Replacing the long-range repulsion in a C₁₂H₁₂ hydrocarbon with one square by a short-range lower bound

The molecule is C₁₂H₁₂, with the SMILES C=CC=CC=C(C=C)C1=CC=C1. Its 12 carbons, numbered in that order, have one π orbital each, and the 12 bonds are 1–2–…–8, 9–10–11–12, 6–9 and 9–12. The Hamiltonian is H = −t Σ hᵢⱼ + U Σ nᵢ↑nᵢ↓ + Σ Vᵢⱼ(nᵢ − 1)(nⱼ − 1), where hᵢⱼ = Σσ (c†ᵢσ cⱼσ + h.c.) hops along a bond. Here t = 2.4 eV and U = 11.13 eV. The geometry is idealized as flat, with bonds of 1.4 Å, regular rings, radial bonds from the rings and 120° angles in the chains; 1–2–3–4, 2–3–4–5, 3–4–5–6, 4–5–6–7, 9–6–7–8 and 5–6–9–10 are trans. The last sum has each pair of atoms once. At r Å apart, Vᵢⱼ is the Mataga–Nishimoto form U/(1 + Ur/14.4) rounded to 0.01 eV, which at the shortest distances gives 5.35 eV at 1.40 Å, 4.40 eV at 1.98 Å and 3.87 eV at 2.425 Å.

E₀ is the lowest energy of this finite Pariser–Parr–Pople model with 12 π electrons. How much of the repulsion can a short-range model keep, while staying below it as an operator?

Bounds are rounded outwards (lower ones down, upper ones up), and the uniform repulsion W is rounded down. Errors come from the printed numbers.

Up to one-body terms the repulsion is ½Σᵢⱼ Vᵢⱼnᵢnⱼ, with Vᵢᵢ = U. Some of its rows are:
atom 1: 11.13, 5.35, 3.87, 2.88, 2.34, 1.95, 1.68, 1.65, 1.87, 1.60, 1.67, 1.99
atom 2: 5.35, 11.13, 5.35, 3.87, 2.88, 2.34, 1.95, 1.87, 2.27, 1.89, 2.00, 2.47
atom 3: 3.87, 5.35, 11.13, 5.35, 3.87, 2.88, 2.34, 2.27, 2.62, 2.10, 2.13, 2.69
atom 4: 2.88, 3.87, 5.35, 11.13, 5.35, 3.87, 2.88, 2.62, 3.52, 2.64, 2.64, 3.53
atom 5: 2.34, 2.88, 3.87, 5.35, 11.13, 5.35, 3.87, 3.52, 3.87, 2.83, 2.59, 3.28
atom 6: 1.95, 2.34, 2.88, 3.87, 5.35, 11.13, 5.35, 3.87, 5.35, 3.71, 3.08, 3.71

Put xᵢ = nᵢ − 1, so that Σxᵢ = 0; all eigenvalues below are on such neutral vectors. If V − W is positive semidefinite on them, dropping ½x·(V − W)x can only lower the energy. This is Onsager's argument, and it leaves the repulsion W and a one-body potential. The simpler model's ground state, tried in the full H, also gives an upper bound. A uniform on-site W can be as large as V's least eigenvalue, 4.543 eV, whose charge pattern is (−0.003, 0.01, 0.03, −0.12, 0.29, −0.55, 0.28, −0.11, 0.54, −0.30, 0.22, −0.27). With W = 4.54 eV, the dropped term's mean in H's numerical ground state is spread over V's eigenvectors as follows.

eigenvalue v | ⟨x²⟩ along it | ½(v − 4.54)⟨x²⟩
4.543 | 0.4890 | 0.001
4.888 | 0.4547 | 0.079
5.081 | 0.4587 | 0.124
5.436 | 0.4325 | 0.194
5.823 | 0.3772 | 0.242
6.418 | 0.2936 | 0.276
6.665 | 0.2491 | 0.265
7.595 | 0.2126 | 0.325
9.961 | 0.1144 | 0.310
13.252 | 0.0571 | 0.249
16.886 | 0.0347 | 0.214

A small semidefinite program then chooses, for each of three ranges, a W that is positive semidefinite on neutral vectors and makes that mean nearly least, and V − W ⪰ 0 is checked exactly after rounding. The longest-ranged W is not shown. The table has each entry where some W isn't 0.

atom or pair | V | W on-site | W up to one bond
1 | 11.13 | 7.35 | 8.25
2 | 11.13 | 3.79 | 6.49
3 | 11.13 | 5.55 | 5.33
4 | 11.13 | 4.57 | 6.15
5 | 11.13 | 5.02 | 6.06
6 | 11.13 | 3.96 | 5.82
7 | 11.13 | 4.77 | 6.79
8 | 11.13 | 5.59 | 7.56
9 | 11.13 | 4.16 | 5.55
10 | 11.13 | 4.51 | 6.56
11 | 11.13 | 5.13 | 6.87
12 | 11.13 | 4.98 | 5.99
1–2 | 5.35 | 0 | 1.76
2–3 | 5.35 | 0 | 0.41
3–4 | 5.35 | 0 | 0.60
4–5 | 5.35 | 0 | 0.88
5–6 | 5.35 | 0 | 0.64
6–7 | 5.35 | 0 | 0.79
6–9 | 5.35 | 0 | 0.71
7–8 | 5.35 | 0 | 1.62
9–10 | 5.35 | 0 | 0.54
9–12 | 5.35 | 0 | 0.46
10–11 | 5.35 | 0 | 1.21
11–12 | 5.35 | 0 | 0.84

Each interacting model's energy is certified by Barta's inequality in Lieb's cone of spin-reflection-positive states, in about 7.6 s. The best determinant found, which breaks spin symmetry with |n↑ − n↓| up to 0.71, gives −18.615 eV, which is 2.168 eV above the last row's upper bound. Errors are measured from that bound, as shares of this correlation energy.

W | largest eigenvalue of V − W | dropped term's mean in H's state | Σ⟨nᵢ↑nᵢ↓⟩ in the simpler model | E₀ ≥ | E₀ ≤ | lower bound's error
none (Hartree) | 16.89 | 9.482 | degenerate | −34.101 | – | 614%
uniform on-site | 12.35 | 2.279 | 1.90 | −23.397 | −20.360 | 121%
on-site | 11.89 | 1.737 | 1.82 | −22.775 | −20.460 | 92%
up to one bond | 8.88 | 0.741 | 1.69 | −21.588 | −20.708 | 37%
up to two bonds | 5.09 | 0.405 | 1.64 | −21.205 | −20.765 | 19%
all of V | 0.00 | 0.000 | 1.59 | −20.784 | −20.783 | –

Cutting V off in the fluctuations x, while keeping the one-body potential, isn't safe. Taking U alone or U and the bonds' Vᵢⱼ as W leaves least eigenvalues of −6.59 and −7.79 eV in V − W, and gives energies of about −14.471 and −20.717 eV, both above E₀.